An electron in an island with two mirror planes and 9 facets

In nm, the crystal is cut out by z ≥ 0, x + y ≤ 4, y + z ≤ 4 and y + 2z ≤ 6, with their images under sign changes of x and y. Bound the lowest eigenvalue λ of the continuum −∇² with hard walls, and the confinement energy 38.1λ/m meV for an effective mass of m = 0.04 electron masses.

Bounds are rounded outwards (lower ones down, upper ones up). Gaps, percentages and energies in meV come from the printed bounds.

facet | copies | corners | area | distance from (0, 0, 3/2) | copies×area/distance
z = 0 | 1 | (0, −4, 0), (4, 0, 0), (0, 4, 0), (−4, 0, 0) | 32 | 3/2 | 64/3
x + y = 4 | 4 | (4, 0, 0), (0, 4, 0), (2, 2, 2), (4, 0, 3) | 7√2 | 2√2 | 14
y + z = 4 | 2 | (−2, 2, 2), (2, 2, 2), (0, 4, 0) | 4√2 | 5√2/4 | 32/5
y + 2z = 6 | 2 | (−4, 0, 3), (4, 0, 3), (2, 2, 2), (−2, 2, 2) | 6√5 | 3√5/5 | 20

The volume is 16 + 112/3 + 20/3 + 12 = 72, and a ball of that volume has a lower level (Faber–Krahn), so λ ≥ 1.481. A trial state that is constant on scaled copies of the surface gives λ ≤ π²Σ(area/distance)/(3×volume) ≈ π²×61.733/(3×72.000), at most 2.821.

The section at height z has the area S = 32 − 2z² for 0 ≤ z ≤ 2 and 24 + 16z − 8z² for 2 ≤ z ≤ 3. By Faber–Krahn in the plane it costs at least V = (2.4048255…)²π/S, so the lowest level of −f″ + Vf is a lower bound. With each slab's least V, integrate −f″ + Vf = 1.78f downwards from f(3) = 0:

down to z | largest S | V ≥ | −f′/f
2.8 | 6.080 | 2.98 | 5.08
2.6 | 11.52 | 1.57 | 2.50
2.4 | 16.32 | 1.11 | 1.57
2.2 | 20.48 | 0.887 | 1.05
2 | 24.00 | 0.757 | 0.698
1.8 | 25.52 | 0.711 | 0.421
1.6 | 26.88 | 0.675 | 0.181
1.4 | 28.08 | 0.647 | −0.047
1.2 | 29.12 | 0.623 | −0.285
1 | 30.00 | 0.605 | −0.556
0.8 | 30.72 | 0.591 | −0.899
0.6 | 31.28 | 0.580 | −1.40
0.4 | 31.68 | 0.573 | −2.30
0.2 | 31.92 | 0.569 | −4.77
0 | 32.00 | 0.567 | −166

With no node, λ ≥ 1.78. Among states even under x → −x and y → −y, Liu's Crouzeix–Raviart bound (8697 faces) puts the first two levels above 1.97 and 3.43. Given the second, Lehmann–Goerisch turns each Ritz upper bound into a lower one, here with polynomials on 58 tetrahedra:

degree | functions | lower | upper | gap/upper | time
2 | 69 | 2.133 | 2.232 | 4.4% | 10 ms
3 | 241 | 2.1931 | 2.1969 | 0.17% | 30 ms
4 | 582 | 2.19529 | 2.19564 | 0.016% | 70 ms
6 | 2003 | 2.195507 | 2.195552 | 0.0020% | 0.3 s

With 2.195507 ≤ λ ≤ 2.195552, the energy is 2091.22 to 2091.27 meV, of which Faber–Krahn proves 67% and the slices 81%. The lowest level that is odd under x → −x lies in [3.00146, 3.00209], by the same method, so it is 767.62 to 768.28 meV higher. The lowest level that is odd under y → −y lies in [3.7616, 3.7638], by the same method, so it is 1491.6 to 1493.8 meV higher.